The best shape of cluster for the Hubbard model on the honeycomb bilayer at n = 1

Spin-½ electrons move on an infinite two-dimensional lattice with sites A, B, C and D in each cell. Each cell's bonds, with the far end's cell offset in brackets, are of two types:
  α: A–B, C–D, B–A(1,0), D–C(1,0), B–A(0,1), D–C(0,1), with t = 1
  β (between the layers): A–C, B–D, with t = 0.5
Each site has four bonds.

  H = −Σ_bonds t T_ij + Σ_sites (U/2) q_i²,

with T_ij = Σ_σ (c†_iσ c_jσ + h.c.) and q_i = n_i − 1. Here U = 1. There is n = 1 electron per site, and e is the ground-state energy per site.

Which of these clusters of four sites gives the highest lower bound on e? Sites are named by position, so B10 is site B of cell (1,0).
  (a) A00 B00 C00 A01
  (b) A00 B00 D00 A01
  (c) A00 B00 D00 C01
  (d) A00 B00 C00 D00

Bounds are rounded outwards (lower ones down, upper ones up), and a tiny safety margin can shift even round values. Gaps come from the printed numbers.

Averaging a ground state over the lattice's symmetries keeps its energy and gives equivalent terms equal means. All sites are equivalent. So if a cluster operator h has the same total coefficient, for each type of term, as one cell of H, then 4e = ⟨h⟩, which is at least the lowest level λ of h over all sectors of particle number and Sᶻ. Particle–hole symmetry makes a chemical potential unnecessary. A cluster's means refer to the lowest state of h, or to a mixture if there are several. A cell has six α bonds and two β bonds, so with the sites numbered as listed, equal weights are:
cluster | bonds | shape | weight of a bond (α, β) | of a site
(a) | α 12 24, β 13 | path | 3, 2 | 1
(b) | α 12 24, β 23 | star | 3, 2 | 1
(c) | α 12 34, β 23 | path | 3, 2 | 1
(d) | α 12 34, β 13 24 | 4-ring | 3, 1 | 1

Upper bounds come from trial states. Uncorrelated sites, filled at random so as to minimize just the on-site terms, have energy 0. A Hartree–Fock state with no appreciable local spins and about equal densities on all sites gives e ≤ −1.3322. Separate strips holding 7/8 of the bonds, in matrix-product states of bond dimension 50, give e ≤ −1.0402. A gap is the distance from a lower bound to −1.3322, relative to the energy 1.3322 gained over the uncorrelated sites.

N lists the particle numbers in one optimal mixture, with uncertified probabilities.
cluster | equal weights | optimized weights | gap | N | seconds
(a) | −2.2666 | −2.2344 | 68% | 4 | <0.1
(b) | −2.0251 | −1.9438 | 46% | 2 (0.046), 3 (0.186), 4 (0.536), 5 (0.186), 6 (0.046) | <0.1
(c) | −2.8015 | −2.8014 | 110% | 4 | <0.1
(d) | −2.7605 | −2.7605 | 107% | 4 | <0.1

Cluster (b) is best either way. More bonds do not settle it: (d) has 4, against 3 in (b). Reweighting helps (b) most, by 0.0813.

The weights of (c) round to
  h = −6(T_12 + T_34)/2 − T_23 + 0.49(q_1² + q_4²)/2 + 1.51(q_2² + q_3²)/2.
With 0, 1, 2, … electrons the lowest levels are about 2.00, −2.09, −5.92, −8.65, −11.205, −8.65, −5.92, −2.09, 2.00. The proved minimum gives e ≥ −11.2055/4 ≥ −2.8014.

The weights of (a) round to
  h = −3.5 T_12 − 2.5 T_24 − T_13 + 0.71 q_1² + 1.04 q_2² − 0.04 q_3² + 0.29 q_4².
The levels are about 2.00, −3.18, −7.71, −8.38, −8.937, −8.38, −7.71, −3.18, 2.00. The proved minimum gives e ≥ −8.9375/4 ≥ −2.2344.

For (b), h is the sum over rows of the coefficient times the average of the operators.
operators | equal share | mean at equal shares (uncertified) | optimized coefficient, rounded
q_i², total 2:
  q_1², q_4² | 1/2 | 0.34 | 0
  q_2² | 1/4 | 0.48 | 2
  q_3² | 1/4 | 0.04 | 0
The terms that leave no choice add −6(T_12 + T_24)/2 − T_23.
The levels are about 2.00, −3.47, −7.775, −7.775, −7.775, −7.775, −7.775, −3.47, 2.00. The proved minimum gives e ≥ −7.7750/4 ≥ −1.9438. Equal weights let ⟨q_2²⟩ exceed ⟨q_3²⟩ by 0.44, and the optimum brings both to about 0.44.

The gap 0.6116 of (b) splits among the terms of H by the difference of their uncertified means:
term | coefficient per site | mean in the bound | in the best trial state | part of the gap
T_ij on α bonds | −1.5 | 1.3675 | 1.0387 | 0.493
T_ij on β bonds | −0.25 | 0.4558 | 0.0968 | 0.090
q_i² | 0.5 | 0.4430 | 0.5000 | 0.029

Two shapes can share H, each adding its own λ. Pairing (b) with (a), (c) or (d) gains nothing at this precision.

Result: −1.9438 ≤ e ≤ −1.3322, a gap of 46%. The lower bound comes from cluster (b), as worked above.

With U set to zero, the optimized bounds become (a) −2.4749, (b) −2.1795, (c) −3.0414 and (d) −3.0001, so the lead is unchanged.